Blume–Capel model on the checkerboard lattice, with J₁, J₂, J₂′, h and D

The infinite checkerboard lattice consists of the integer points (x, y) with x + y odd, with metric R² = x² + y². Only symmetries that also keep the grid of points with x and y both even count. Each site has a spin S = 0 or ±1, and H = Σ J SᵢSⱼ + Σ D Sᵢ² − Σ h Sᵢ, counting each pair once, with couplings labelled by symmetry class.

class | R² | example | pairs per site
1 | 2 | (1,0) to (0,1) | 2
2 | 4 | (−1,0) to (1,0) | 1
2′ | 4 | (0,1) to (2,1) | 1

Bound the ground-state energy per site, E₀, for (J₁, J₂, J₂′, h, D) = (−10, 9, 10, 7, 18), (20, 17, 14, 87, 34), (5, 4, 5, 19, 6), (3, 2, −2, 14, 3), (6, 2, 1, 18, 5), (12, 5, −5, 36, 9) and (8, 2, 3, 26, 1).

With spatial averages M = ⟨S⟩, Q = ⟨S²⟩ and C = ⟨SᵢSⱼ⟩, the energy per site is E = 2J₁C₁ + J₂C₂ + J₂′C₂′ − hM + DQ. An inequality that holds in every state of a small cluster can be averaged over all the cluster's symmetry images. That makes it a linear constraint on these moments in any configuration, periodic or not. Below, a, b, c, … are the values on a cluster's sites, in order, and brackets give the classes of their pairs. Each step adds a constraint that the last optimum violates, and minimizes E again. The steps were picked from a wider search, with the final certificate known.

For (−10, 9, 10, 7, 18), E = −7M + 18Q − 20C₁ + 9C₂ + 10C₂′. Term by term, E ≥ −46 at the moments (M, Q, C₁, C₂, C₂′) = (1, 0, 1, −1, −1).
On the site a (1,0), the integer N = a has ⟨N⟩ = M and ⟨N²⟩ = Q, so N(N−1) ≥ 0 gives L₁ = −M + Q ≥ 0. It was −1 at the last optimum; now linear programming gives E ≥ −39 at (0, 0, 1, −1, −1).
On (1,0), (0,1) [in class 1], (a−b)(a−b−1) ≥ 0 gives L₂ = Q − C₁ ≥ 0. It was −1; now E ≥ −28 at (1, 1, 1, −1, −1).
On (0,1), (2,1) [in class 2′], (a+b)(a+b−1) ≥ 0 gives L₃ = −M + Q + C₂′ ≥ 0. It was −1; now E ≥ −21 at (0, 1, 1, −1, −1).
On the right triangle a (1,0), b (0,1), c (2,1) [ab, ac in class 1; bc in 2′], −ab − ac + bc ≥ −1 in all 3³ states, so L₄ = 1 − 2C₁ + C₂′ ≥ 0. It was −2; now E ≥ −27/2 at (1/2, 1/2, 1/2, −1, 0).
On (−1,0), (1,0) [in class 2], (a+b)(a+b−1) ≥ 0 gives L₅ = −M + Q + C₂ ≥ 0. It was −1; now E ≥ −12 at (−1, 0, 0, −1, −1).
On the sites of L₃, (a+b)(a+b+1) ≥ 0 gives L₆ = M + Q + C₂′ ≥ 0. It was −2; now E ≥ −7 at (0, 1/3, 1/3, −1/3, −1/3).
On the square a (0,−1), b (−1,0), c (1,0), d (0,1) [ab, ac, bd, cd in 1; ad, bc in 2], N = b+c−a−d has ⟨N⟩ = 0 and ⟨N²⟩ = 4Q − 8C₁ + 4C₂, so N(N−1) ≥ 0 gives L₇ = Q − 2C₁ + C₂ ≥ 0. It was −2/3; now E ≥ −1 at (0, 1/3, 1/3, 1/3, −1/3).
The certificate is E + 1 = 8L₃ + L₄ + L₆ + 9L₇, in which no term is negative. From above, a search of periodic cells suggests S = −1 where x + y ≡ 1 mod 4; otherwise S = +1 (4-site √2×√2 cell). Per cell SᵢSⱼ sums to 0 over 8, −4 over 4 and −4 over 4 pairs, and the moments are (0, 1, 0, −1, −1), so E₀ = −1.
Relative to the ordering energy (a uniformly random configuration’s energy minus this one’s), 12 + 1 = 13, the gap went 346%, 292%, 208%, 154%, 96%, 85%, 46%, 0, and dropping one constraint reopens it to 41% (L₃), 15% (L₄), 15% (L₆) or 46% (L₇). The simpler choice of S = 0 everywhere has moments (0, 0, 0, 0, 0), so the certificate's nonzero term is L₄ = 1, and it lies 1 above the lower bound.

For (20, 17, 14, 87, 34), E = −87M + 34Q + 40C₁ + 17C₂ + 14C₂′. With L₁ to L₇, E ≥ −93 at (1, 1, −1, 0, 0).
On the sites of L₂, (a+b)(a+b−1) ≥ 0 gives L₈ = −M + Q + C₁ ≥ 0. It was −1; now E ≥ −53 at (1, 1, 0, 0, 0).
On the sites of L₃, (a+b−1)(a+b−2) ≥ 0 gives L₉ = 1 − 3M + Q + C₂′ ≥ 0. It was −1; now E ≥ −45 at (1/2, 1, −1/2, −1/2, −1/2).
On the sites of L₂, −a − b + ab ≥ −1 in all 3² states, so L₁₀ = 1 − 2M + C₁ ≥ 0. It was −1/2; now E ≥ −37 at (0, 1, −1, −1, −1).
On the sites of L₄, (a+b+c−1)(a+b+c−2) ≥ 0 gives L₁₁ = 2 − 9M + 3Q + 4C₁ + 2C₂′ ≥ 0. It was −1; now E ≥ −30 at (0, 1, −1, −1, −1/2).
On the sites of L₇, N = a+b+c+d has ⟨N⟩ = 4M and ⟨N²⟩ = 4Q + 8C₁ + 4C₂, so (N−1)(N−2) ≥ 0 gives L₁₂ = 1 − 6M + 2Q + 4C₁ + 2C₂ ≥ 0. It was −3; now E ≥ −33/2 at (1/2, 1/2, 1/4, 0, 0).
The certificate is E + 33/2 = (3/2)L₁ + 6L₃ + 5L₉ + (3/2)L₁₁ + (17/2)L₁₂. Take S = +1 where x + y ≡ 1 mod 4; otherwise S = 0 (4-site √2×√2 cell). Per cell SᵢSⱼ sums to 2 over 8, 0 over 4 and 0 over 4 pairs, which matches the optimum, so E₀ = −33/2.
Relative to the ordering energy, 68/3 + 33/2 = 235/6, the gap went 195%, 93%, 73%, 52%, 34%, 0, and dropping one constraint reopens it to 5.7% (L₃), 1.6% (L₉), 3.8% (L₁₁) or 34% (L₁₂). Dropping just L₁ costs nothing. For general couplings the multipliers are (2D − J₁ − J₂ − 2J₂′)/2 on L₁, (J₁ + J₂ + 2J₂′ − h + D)/2 on L₃, (J₂ + h − 3J₁ − D)/2 on L₉, (J₁ − J₂)/2 on L₁₁ and J₂/2 on L₁₂. Varying J₂′ alone, the proof holds for 8 ≤ J₂′ ≤ 31/2.

For (5, 4, 5, 19, 6), E = −19M + 6Q + 10C₁ + 4C₂ + 5C₂′. With L₁ to L₁₂, E ≥ −13/2 at (0, 1, −3/4, 0, −1).
On the square a (1,0), b (0,1), c (2,1), d (1,2) [ab, ac, bd, cd in 1; ad, bc in 2′], N = a+b+c+d has ⟨N⟩ = 4M and ⟨N²⟩ = 4Q + 8C₁ + 4C₂′, so (N−1)(N−2) ≥ 0 gives L₁₃ = 1 − 6M + 2Q + 4C₁ + 2C₂′ ≥ 0. It was −2; now E ≥ −11/2 at (1/2, 1, 1/4, −1/2, −1/2).
On the sites of L₅, −a − b + ab ≥ −1 in all 3² states, so L₁₄ = 1 − 2M + C₂ ≥ 0. It was −1/2, but (0, 1, −1/4, −1, −1) still reaches −11/2.
On the sites of L₁₃, N = a+b+c+d has ⟨N⟩ = 4M and ⟨N²⟩ = 4Q + 8C₁ + 4C₂′, so N(N−1) ≥ 0 gives L₁₅ = −M + Q + 2C₁ + C₂′ ≥ 0. It was −1/2; now E ≥ −19/4 at (1/4, 3/4, 0, −1/2, −1/2).
The certificate is E + 19/4 = L₃ + (1/2)L₁₂ + (5/4)L₁₃ + 3L₁₄ + (3/2)L₁₅. Take S = −1 at (1,2); S = 0 at (0,1); otherwise S = +1, with periods (2,2), (2,−2) (4-site √2×√2 cell). Per cell SᵢSⱼ sums to 0 over 8, −2 over 4 and −2 over 4 pairs, which matches the optimum, so E₀ = −19/4.
Relative to the ordering energy, 4 + 19/4 = 35/4, the gap went 20%, 8.6%, 8.6%, 0, and dropping one constraint reopens it to 9.5% (L₁₃), 8.6% (L₁₄) or 8.6% (L₁₅). Dropping just L₃ or L₁₂ costs nothing. As C₂ = −1/2 − (1/2)L₁₃ + L₁₄ + L₁₅, any configuration within ε of E₀ has −1/2 − (2/5)ε ≤ C₂ ≤ −1/2 + (2/3)ε.

For (3, 2, −2, 14, 3), E = −14M + 3Q + 6C₁ + 2C₂ − 2C₂′. With L₁ to L₁₅, E ≥ −55/8 at (5/8, 5/8, 1/4, 1/4, 1).
On the sites of L₃, (a−b)(a−b−1) ≥ 0 gives L₁₆ = Q − C₂′ ≥ 0. It was −3/8; now E ≥ −49/8 at (5/8, 5/8, 1/4, 1/4, 5/8).
On the sites of L₇, N = a+b+c+d has ⟨N⟩ = 4M and ⟨N²⟩ = 4Q + 8C₁ + 4C₂, so (N−2)(N−3) ≥ 0 gives L₁₇ = 3 − 10M + 2Q + 4C₁ + 2C₂ ≥ 0. It was −1/2; now E ≥ −6 at (1/2, 1, 0, 0, 1).
The certificate is E + 6 = 4L₁₀ + (1/4)L₁₂ + L₁₄ + 2L₁₆ + (1/4)L₁₇. Take S = −1 where y ≡ 1 mod 4; otherwise S = +1 (4-site cell). Per cell SᵢSⱼ sums to 0 over 8, 0 over 4 and 4 over 4 pairs, which matches the optimum, so E₀ = −6.
Relative to the ordering energy, 2 + 6 = 8, the gap went 11%, 1.6%, 0, and dropping one constraint reopens it to 13% (L₁₀), 6.3% (L₁₆) or 1.6% (L₁₇). Dropping just L₁₂ or L₁₄ costs nothing. For general couplings the multipliers are 2J₁ − 2J₂′ − 2D on L₁₀, (4J₁ + 2J₂ − J₂′ − h − D)/4 on L₁₂, J₂ − J₂′ − D on L₁₄, −J₂′ on L₁₆ and (3J₂′ + h + 3D − 4J₁ − 2J₂)/4 on L₁₇. Varying h alone, the proof holds for 13 ≤ h ≤ 15.

For (6, 2, 1, 18, 5), E = −18M + 5Q + 12C₁ + 2C₂ + C₂′. With L₁ to L₁₇, E ≥ −21/4 at (1/4, 3/4, −1/2, 1/2, 1/2).
The certificate is E + 21/4 = 2L₈ + 4L₁₀ + L₁₂ + (1/4)L₁₃ + (1/2)L₁₅. Take S = −1 at (1,0); S = 0 at (1,2); otherwise S = +1, with periods (2,2), (2,−2) (4-site √2×√2 cell). Per cell SᵢSⱼ sums to −4 over 8, 2 over 4 and 2 over 4 pairs, which matches the optimum, so E₀ = −21/4.
Relative to the ordering energy, 10/3 + 21/4 = 103/12, dropping one constraint reopens the gap to 2.9% (L₈), 20% (L₁₀), 20% (L₁₂), 1.5% (L₁₃) or 2.9% (L₁₅). The simpler choice of S = +1 where x ≡ 0 mod 2; otherwise S = 0 (2-site cell) has moments (1/2, 1/2, 0, 1/2, 1/2), so the certificate's nonzero term is L₁₅ = 1/2, and it lies (1/2)·(1/2) = 1/4 above the lower bound.

For (12, 5, −5, 36, 9), E = −36M + 9Q + 24C₁ + 5C₂ − 5C₂′. With L₁ to L₁₇, E ≥ −35/2 at (0, 1, −1, 1/2, 1).
On the square a (0,−1), b (−1,0), c (1,0), d (0,1), add these lines, whose means follow the arrows:
  −(a + b + c + d) → −4M
  ab + ac + bd + cd → 4C₁
  ad + bc → 2C₂
Over 3⁴ states the least sum is −2, so L₁₈ = 1 − 2M + 2C₁ + C₂ ≥ 0. It was −1/2; now E ≥ −31/2 at (1/4, 3/4, −1/2, 1/2, 3/4).
The certificate is E + 31/2 = 3L₈ + 11L₁₀ + (1/2)L₁₂ + 5L₁₆ + 4L₁₈. Take S = −1 where y ≡ 1 mod 4; S = 0 for 3; otherwise S = +1 (4-site cell). Per cell SᵢSⱼ sums to −4 over 8, 2 over 4 and 3 over 4 pairs, which matches the optimum, so E₀ = −31/2.
Relative to the ordering energy, 6 + 31/2 = 43/2, the gap went 9.3%, 0, and dropping one constraint reopens it to 1.4% (L₈), 26% (L₁₀), 1.2% (L₁₂), 5.8% (L₁₆) or 9.3% (L₁₈). As C₂′ = 3/4 + (1/2)L₈ − (1/2)L₁₀ + (1/4)L₁₂ − L₁₆ − (1/2)L₁₈, any configuration within ε of E₀ has 3/4 − (1/5)ε ≤ C₂′ ≤ 3/4 + (1/2)ε.

For (8, 2, 3, 26, 1), E = −26M + Q + 16C₁ + 2C₂ + 3C₂′. With L₁ to L₁₈, E ≥ −12 at (1/2, 1, 0, 0, 0).
The certificate is E + 12 = (13/2)L₁₀ + (3/2)L₁₃ + (1/4)L₁₄ + (7/4)L₁₈ + 2(1 − Q). Take S = −1 at (0,1); otherwise S = +1, with periods (2,2), (2,−2) (4-site √2×√2 cell). Per cell SᵢSⱼ sums to 0 over 8, 0 over 4 and 0 over 4 pairs, which matches the optimum, so E₀ = −12.
Relative to the ordering energy, 2/3 + 12 = 38/3, dropping one constraint reopens the gap to 24% (L₁₀), 7.9% (L₁₃) or 2.0% (L₁₈). Dropping just L₁₄ costs nothing. For general couplings the multipliers are (h − 2J₂ − 3J₂′)/2 on L₁₀, J₂′/2 on L₁₃, (2J₂ + J₂′ + h − 4J₁)/4 on L₁₄, (4J₁ + 2J₂ − J₂′ − h)/4 on L₁₈ and J₂′ − D on (1 − Q). Varying J₂ alone, the proof holds for 3/2 ≤ J₂ ≤ 17/2.

The searches whose results were kept took 0.4 s.